Ground-state energy in 16 dimensions of jellium with the Riesz repulsion 1/r¹⁵

Identical classical particles lie in 16 dimensions at mean density 1, with the pair energy v(r) = 1/r¹⁵. A uniform neutralizing background removes the k = 0 Fourier component. Bound e₀, the infimum of the energy per particle e over all periodic configurations, with any cell and any number of particles in it.

Bounds are rounded outwards (lower ones down, upper ones up). Gaps come from the printed bounds, and shares of the slack are rounded so that they add up.

The potential is a mixture of Gaussians, v = ∫ exp(−τr²) dμ with dμ = τ^(13/2) dτ/Γ(15/2). Each is positive and has a positive transform, so it contributes at least the larger of 0 and [(π/τ)⁸ − 1]/2, before the background is subtracted. So split v at τ = π into the narrow part s = Γ(15/2, πr²)/(Γ(15/2) r¹⁵) and the wide part w, with ŵ(k) = ∫₀^π (π/τ)⁸ exp(−π²k²/τ) dμ. Poisson summation gives
e = b + ½ Σ n s(r) + ½ Σ m ŵ(k),
where n is the mean number of partners at distance r, m ≥ 0 is the Bragg intensity at |k| > 0 (1 for each reciprocal vector of a lattice), and transforms use exp(−2πik·x). Both sums are nonnegative, as in Onsager's argument, so e₀ ≥ b = [−ŝ(0) − w(0)]/2 ≈ (−5.72165 − 0.38144)/2, which rounds down to −3.05155.

Crystals, with both sums taken over all shells and their tails bounded:
crystal | first two r (n) | ½ Σ n s | first two k (m) | ½ Σ m ŵ | e, at most
Barnes–Wall | 1.682 (4320), 2.06 (61440) | 0.2641 | 1.682 (4320), 2.06 (61440) | 0.1027 | −2.6847
D₁₆⁺ | 1.414 (480), 2 (61920) | 0.8892 | 1.414 (480), 2 (61920) | 0.2149 | −1.9474
D₁₆ | 1.354 (480), 1.915 (29152) | 1.8877 | 1.044 (32), 1.477 (480) | 0.5194 | −0.6444
D₁₆* | 1.044 (32), 1.477 (480) | 8.4801 | 1.354 (480), 1.915 (29152) | 0.3842 | 5.8128
ℤ¹⁶ | 1 (32), 1.414 (480) | 16.59175 | 1 (32), 1.414 (480) | 0.81425 | 14.3545

The sums can't both be small. For any radial Schwartz function g, Σ n g(r) − Σ m ĝ(k) = ĝ(0) − g(0), so g ≤ s and ĝ ≥ −ŵ give Cohn and Kumar's bound e₀ ≥ b + [ĝ(0) − g(0)]/2. One shell, the same in r and k, satisfies this identity for every cubic in x = πr² times e⁻ˣ if x² − 15x + 45 = 0 and n = m = eˣ/((1/4)x − 1). The larger root is x = 10.85, so r = 1.8588 and n = 30199. A cubic can thus gain at most (30199/2)(1.059×10⁻⁵ + 4.886×10⁻⁶), which rounds up to 0.234. With x = πr² and y = πk², the transform takes x, x², x³ times e⁻ˣ to 8 − y, 72 − 18y + y², 720 − 270y + 30y² − y³ times e⁻ʸ. So
g = (−0.03204 + 0.01658x + 0.01847x² − 0.001395x³) e⁻ˣ has
ĝ = (0.42604 + 0.02761y − 0.02338y² + 0.001395y³) e⁻ʸ.
Interval arithmetic proves both inequalities for this pair, which gains 0.22904: e₀ ≥ −2.83.

Optimized polynomials, verified in the same way. Gaps are relative to the correlation energy, 2.685, by which the upper bound undercuts the 0 of uncorrelated particles. The shells (uncertified) are the first with a weight over 0.001 in the relaxed optimum, the cheapest n, m ≥ 0 that obey Poisson's formula to that degree. No configuration need have them.
degree | r (n) | k (m) | lower bound | gap | seconds
3 | 1.859 (3.02×10⁴) | 1.859 (3.02×10⁴) | −2.818 | 5.0% | 0.06
7 | 1.778 (1.29×10⁴), 2.381 (1.06×10⁶) | 1.778 (1.29×10⁴), 2.38 (1.06×10⁶) | −2.7571 | 2.7% | 0.1
11 | 1.753 (9825), 2.288 (4.75×10⁵) | 1.753 (9825), 2.288 (4.75×10⁵) | −2.7378 | 2.0% | 0.1
19 | 1.741 (8620), 2.243 (3.16×10⁵) | 1.741 (8620), 2.243 (3.16×10⁵) | −2.7292 | 1.7% | 0.2
31 | 1.74 (8438), 2.235 (292818) | 1.739 (8438), 2.235 (292817) | −2.7284 | 1.6% | 0.3
So −2.7284 ≤ e₀ ≤ −2.6847.

On the Barnes–Wall crystal, the slack n (s − g)/2 or m (ŵ + ĝ)/2 of the last g is shared as 20.1% at r = 1.682, 27.5% at r = 2.06, 7.2% at r = 2.378, 12.4% at k = 1.682, 22.7% at k = 2.06, 6.7% at k = 2.378 and 3.4% farther out.